Two-electron density-matrix bounds for silabenzene (C₅H₆Si) with C2–H2 at 1.3 Å, (8e, 8o)

The model geometry is planar C2v, with these bond lengths in Å: C1–C2, C1–C5 1.39; C2–C3, C4–C5 1.38; Si–C3, Si–C4 1.80; C1–H1 1.08; C2–H2, C5–H6 1.08; C3–H3, C4–H5 1.08; Si–H4 1.45. Angles: C5–C1–C2 126°, C3–C2–C1 126°, H2–C2–C1 116°, H3–C3–C2 118°. From there C2–H2 is set to 1.3 Å, the pieces moving rigidly. H is the Coulomb Hamiltonian of 8 electrons in the 8 natural orbitals of a ¹A′ CASSCF/6-31G solution, with 21 inner orbitals (20 a′, 1 a″) kept full. This finite model is defined by its integrals in double precision, and its lower bounds say nothing about the continuum.

Orbitals (Cs labels; main atomic weights):
1 (a′): σ(C2–H2); H2 1s 47%, C2 2p 40%
2 (a″): π(C–C, Si–C); C1/C5 2p 42%, C2 2p 20%, C4 2p 15%
3 (a″): π(C2–C3, C4–C5); C3 2p 28%, C5 2p 24%, C4 2p 24%
4 (a″): π(C–C, Si–C); Si 3p 37%, C1 2p 31%, C4 2p 13%
5 (a″): π*(C–C, Si–C); Si 3p 43%, C1 2p 27%, C4 2p 11%
6 (a″): π*(C2–C3, C4–C5); C5 2p 27%, C2 2p 25%, C3 2p 25%
7 (a″): π*(C–C, Si–C); C1 2p 21%, C5 2p 20%, C2 2p 20%
8 (a′): σ*(C2–H2); H2 1s 52%, C2 2p 31%

The determinant Φ with occupations |22220000⟩ lies at −481.5702 hartree. E is H's lowest singlet eigenvalue, in millihartree (mEh) from there, and −E will be called the correlation energy. How closely does each positivity condition bound E, and what does it forbid?

Energy bounds are rounded outwards (lower ones down, upper ones up). The gaps and percentages that follow come from the printed numbers, and are rounded down where marked ≥.

⟨H⟩ is linear in the one- and two-electron density matrices (the moments), so its minimum under conditions that every state obeys is a lower bound, here certified in interval arithmetic. The minimizing moments are called the optimum. With annihilators a, occupations n = a†a and their total N, ⟨B†B⟩ ≥ 0 for any linear combination B of monomials aa (D), a†a† (Q) or a†a (G). For aaa (T1) or a†aa (T2), the three-electron terms cancel in ⟨B†B + BB†⟩ ≥ 0. The moments are spin-invariant, and obey the sum rules ⟨X(N − 8)⟩ = ⟨XS_z⟩ = 0 for X = 1 or a†a. So the 8 electrons form 10 singlet and 18 triplet pairs, as do the 8 holes. The 616 distinct moments fill blocks of these sizes.
operators | A′ | A″
D, Q, spin 0 | 24 | 12
D, Q, spin 1 | 16 | 12
G, spin 0 | 40 | 24
G, spin 1 | 40 | 24
T1, spin 1/2 | 74 | 94
T1, spin 3/2 | 30 | 26
T2, spin 1/2 | 224 | 288
T2, spin 3/2 | 104 | 120

H couples Φ by V = 95 mEh to a function with occupations |22111100⟩ that lies Δ = 595 above it, so those two alone reach about Δ/2 − √(V² + Δ²/4) = −15. Full CI (924 ¹A′ functions) gives a state Ψ with the leading weights |22220000⟩ 0.849, |22111100⟩ 0.035, |22202000⟩ 0.030, |22020200⟩ 0.019, |21120110⟩ 0.015, |02220002⟩ 0.014 and occupations 1.963, 1.952, 1.894, 1.874, 0.126, 0.109, 0.046, 0.037. Ψ proves E ≤ −101.952 and is numerically exact, so a lower bound's gap to that is its own slack. Among cheaper upper bounds, CISD (87 functions) gives −91.8, CISDT (299 functions) gives −93.2 and CISDTQ (625 functions) gives −101.61.

In the ladder, Pauli caps each spin orbital at one electron. An eigenvalue is the least value of a condition's mean square over B with coefficients of norm 1, and the last column has those below −10⁻⁵ of the next two conditions, at each optimum.
conditions | E ≥ | gap | gap over −E | seconds | eigenvalues
D | −3509 | 3407.048 | 3342% | 0.2 | Q −3.0, G −12
D+Pauli | −2397 | 2295.048 | 2251% | 0.2 | Q −1.0, G −5.9
DQ | −1022 | 920.048 | 902% | 0.2 | G −3.0, T1 −0.50
DG | −122.6 | 20.648 | 20% | 0.3 | Q −0.047, T1 −0.052
DQG | −118.12 | 16.168 | 16% | 0.4 | T1 −0.017, T2 −0.023
DQG+T1 | −106.30 | 4.348 | 4.3% | 0.9 | T2 −0.0043
DQG+T2 | −102.691 | 0.739 | 0.72% | 5.7 | T1 −0.00004
DQG+T1+T2 | −102.690 | 0.738 | 0.72% | 6.6 | –

D alone lets orbital 1 [σ(C2–H2)] hold 3.87 electrons, and Pauli closes 33% of the D gap.

The D+Pauli optimum violates Q, for example on orbital 1 [σ(C2–H2)]. For B = a†₁↑a†₁↓, B†B = (1−n₁↑)(1−n₁↓) = 1 − n₁↑ − n₁↓ + n₁↑n₁↓ has the mean 0.017 in Ψ, but −0.948 in that optimum. In all, Q closes 60% of the D+Pauli gap. Imposing this inequality alone gives E ≥ −2048, or 25% of the gain from Q.

The DQ optimum violates G, for example on orbitals 4 [π(C–C, Si–C)], 6 [π*(C2–C3, C4–C5)] and 8 [σ*(C2–H2)]. Take B₁ = a†₄↑a₈↑ and B₂ = a†₆↑a₈↑.
rounded mean of | Ψ | DQ
B₁†B₁ = (1−n₄↑)n₈↑ = n₈↑ − n₄↑n₈↑ | 0.001 | −0.075
B₂†B₂ = (1−n₆↑)n₈↑ = n₈↑ − n₆↑n₈↑ | 0.017 | −0.120
B₁†B₂ = −n₈↑a†₆↑a₄↑ | 0.000 | −0.597
The last column's −0.120 for B₂ is already impossible, and the cross term makes it worse. For B = B₁ + B₂, ⟨B†B⟩ = −0.075 − 0.120 − 2×0.597 = −1.389, against 0.018 in Ψ. In all, G closes 98% of the DQ gap. Imposing this 2×2 block alone gains next to nothing. All of G on these 3 orbitals gains next to nothing.

The DG optimum violates Q, for example on orbitals 3 [π(C2–C3, C4–C5)], 4 [π(C–C, Si–C)] and 5 [π*(C–C, Si–C)]. Take B₁ = a†₅↑a†₅↓, B₂ = a†₄↑a†₄↓ and B₃ = a†₃↑a†₃↓.
rounded mean of | Ψ | DG
B₁†B₁ = (1−n₅↑)(1−n₅↓) = 1 − n₅↑ − n₅↓ + n₅↑n₅↓ | 0.911 | 0.917
B₂†B₂ = (1−n₄↑)(1−n₄↓) = 1 − n₄↑ − n₄↓ + n₄↑n₄↓ | 0.036 | 0.034
B₃†B₃ = (1−n₃↑)(1−n₃↓) = 1 − n₃↑ − n₃↓ + n₃↑n₃↓ | 0.025 | 0.027
B₁†B₂ = a₅↓a₅↑a†₄↑a†₄↓ = a†₄↑a†₄↓a₅↓a₅↑ | −0.174 | −0.175
B₁†B₃ = a₅↓a₅↑a†₃↑a†₃↓ = a†₃↑a†₃↓a₅↓a₅↑ | −0.030 | −0.071
B₂†B₃ = a₄↓a₄↑a†₃↑a†₃↓ = a†₃↑a†₃↓a₄↓a₄↑ | 0.011 | −0.006
For B = B₁ + 4B₂ + 2B₃, the last column gives ⟨B†B⟩ = 0.917 + 16×0.034 + 4×0.027 − 8×0.175 − 4×0.071 − 16×0.006 = −0.211, against 0.251 in Ψ. In all, Q closes 22% of the DG gap. Imposing this 3×3 block alone gains next to nothing. All of Q on these 3 orbitals gains next to nothing.

The DQG optimum violates T1, for example on orbitals 3 [π(C2–C3, C4–C5)], 4 [π(C–C, Si–C)], 5 [π*(C–C, Si–C)], 6 [π*(C2–C3, C4–C5)] and 7 [π*(C–C, Si–C)]. Take B₁ = a₇↑a₆↑a₅↑ and B₂ = a₇↑a₄↑a₃↑ (braces are anticommutators).
rounded mean of | Ψ | DQG
{B₁†, B₁} = n₅↑n₆↑n₇↑ + (1−n₅↑)(1−n₆↑)(1−n₇↑) = 1 − n₅↑ − n₆↑ − n₇↑ + n₅↑n₆↑ + n₅↑n₇↑ + n₆↑n₇↑ | 0.873 | 0.888
{B₂†, B₂} = n₃↑n₄↑n₇↑ + (1−n₃↑)(1−n₄↑)(1−n₇↑) | 0.015 | 0.003
{B₁†, B₂} = [n₇↑ + (1−n₇↑)]a†₅↑a†₆↑a₄↑a₃↑ = a†₅↑a†₆↑a₄↑a₃↑ | −0.077 | −0.095
In the last column the cross term's size exceeds the Cauchy–Schwarz limit √(0.888×0.003) = 0.052. For B = B₁ + 7B₂, ⟨B†B + BB†⟩ = 0.888 + 49×0.003 − 14×0.095 = −0.295, against 0.530 in Ψ. In all, T1 closes 73% of the DQG gap. Imposing this 2×2 block alone gives E ≥ −117.93, or 1.6% of the gain from T1. All of T1 on these 5 orbitals gives E ≥ −116.16, or 17% of that gain.

The DQG optimum violates T2, for example on orbitals 4 [π(C–C, Si–C)], 6 [π*(C2–C3, C4–C5)] and 7 [π*(C–C, Si–C)]. For B = a†₆↓a₇↑a₄↑, {B†, B} = n₄↑(1−n₆↓)n₇↑ + (1−n₄↑)n₆↓(1−n₇↑) = n₆↓ − n₄↑n₆↓ + n₄↑n₇↑ − n₆↓n₇↑ has the mean 0.010 in Ψ, but −0.005 in that optimum. In all, T2 closes 95% of the DQG gap. Imposing this inequality alone gives E ≥ −118.05, or 0.5% of the gain from T2. All of T2 on these 3 orbitals gives E ≥ −117.55, or 3.7% of that gain.

T2 closes 83% of the DQG+T1 gap. Its eigenvalue −0.0043 at that optimum belongs to B = 0.50 n₈↑a₁↑ + 0.46 n₈↓a₁↑ − 0.33 n₁↓a₁↑ + 0.20 a†₃↑a₆↑a₁↑ − 0.18 a†₁↓a₈↓a₈↑ + …

The optima's moments, here and above, are uncertified. In this selection, n with no arrow counts both spins, and S is an orbital's spin.
rounded mean of | Ψ | DQG+T1+T2 | DQG+T1 | DQG | DQ
n₁ | 1.963 | 1.962 | 1.960 | 1.959 | 1.000
n₂ | 1.952 | 1.951 | 1.952 | 1.941 | 1.000
n₃ | 1.894 | 1.891 | 1.884 | 1.884 | 1.000
n₄ | 1.874 | 1.872 | 1.865 | 1.861 | 1.000
n₅ | 0.126 | 0.128 | 0.135 | 0.137 | 1.000
n₆ | 0.109 | 0.111 | 0.119 | 0.120 | 1.000
n₇ | 0.046 | 0.046 | 0.046 | 0.058 | 1.000
n₈ | 0.037 | 0.037 | 0.039 | 0.041 | 1.000
a†₅↑a†₅↓a₄↓a₄↑ | −0.174 | −0.174 | −0.177 | −0.173 | −0.011
a†₆↑a†₆↓a₃↓a₃↑ | −0.141 | −0.141 | −0.145 | −0.139 | −0.013
a†₈↑a†₈↓a₁↓a₁↑ | −0.127 | −0.127 | −0.128 | −0.130 | 0.000
S₃·S₅ | −0.025 | −0.026 | −0.028 | −0.032 | 0.589
S₄·S₆ | −0.025 | −0.026 | −0.027 | −0.032 | 0.112

So −102.690 ≤ E ≤ −101.952. CISD provably holds at least 91.8/118.12 ≥ 77.7% of the correlation energy by DQG, and 91.8/102.690 ≥ 89.3% by DQG+T1+T2.